Temple and Schur bounds for Cu₃Mn as a butterfly

Sites 1, 2, 4 are Cu²⁺ (s = 1/2); site 3 is Mn²⁺ (s = 5/2). H = Σ J Sᵢ·Sⱼ over 5 bonds (model values, cm⁻¹):
J = 40 on 1–4, 2–4
J = 10 on 1–2, 1–3, 2–3
Bound E(S), the lowest energy of total spin S, and find the ground state's spin.

Bounds are rounded outwards (lower ones down, upper ones up), and the squared elements w and the terms of Schur's sum are rounded up. Errors and differences come from the printed numbers.

With S(…) summing spins, H is H₀ = 10 S₁·S₂ + 40 S(1,2)·S₄ + 10 S(1,2,4)·S₃ plus V = −10 S₃·S₄. If S(1,2) and S(1,2,4) have spins a and b, H₀ has Kambe's levels ε = −15 a(a+1) + 15 b(b+1) + 5 S(S+1) − 66.25. Also −10 S₃·S₄ ≥ −10×(5/2)×(1/2) = −12.5.

By Weyl, a sector's nth level is at least its nth ε − 12.5; ρ is this bound for n = 2. Its first Kambe state has ⟨H⟩ = η ≥ E, where each bond of V adds J × projection factors × the dot product of the groups it joins. V's squared elements w to other states follow from 6j symbols, and only nonzero ones are listed. Temple gives E ≥ η − Σw/(ρ − η) if η < ρ. The Schur complement gives E ≥ L if L < ρ and Σ w/(ε − 12.5 − L) ≤ η − L.

S = 2, 3 multiplets: (a, b) = (1, 1/2) at ε = −55, (0, 1/2) at −25, (1, 3/2) at −10.
  η = −55 − 10×(−1/3)×(−7/4) = −365/6, between −60.834 and −60.833, and ρ = −37.5.
  To (1, 3/2) at −10: w = 10²×14/9 < 155.6
  Temple: E ≥ −60.834 − 155.6/23.333 ≥ −67.51.
  Schur: L = −64.54 works, as 155.6/42.04 ≤ 3.702 ≤ 3.706.

S = 3, 3 multiplets: (a, b) = (1, 1/2) at ε = −25, (0, 1/2) at 5, (1, 3/2) at 20.
  η = −25 − 10×(−1/3)×(5/4) = −125/6, between −20.834 and −20.833, and ρ = −7.5.
  To (1, 3/2) at 20: w = 10²×20/9 < 222.3
  Temple: E ≥ −20.834 − 222.3/13.333 ≥ −37.51.
  Schur: L = −27.24 works, as 222.3/34.74 ≤ 6.399 ≤ 6.406.

S = 1, 1 multiplet: (a, b) = (1, 3/2) at ε = −30.
  η = −30 − 10×(1/3)×(−21/4) = −12.5, which is E.

Diagonalization certifies −63.261 ≤ E(2) ≤ −63.260. Errors from that upper end, relative to η − E ≈ −60.833 + 63.26 = 2.427, with Schur and Ritz keeping the lowest Kambe states exactly:
  Weyl: ≥ −67.5 (175%)
  Temple: ≥ −67.51 (175%)
  1 to 2 states: ≥ −64.54 (53%), ≤ −60.833 (100%)
Second-order perturbation theory, −60.833 − 155.6/45 ≈ −64.29, is too low by 42% of η − E.

For other spins Weyl gives E(4) ≥ 47.5 from (1, 3/2). So S = 2 is lowest, by between −27.24 + 63.26 = 36.02 and −20.833 + 63.261 = 42.428 cm⁻¹.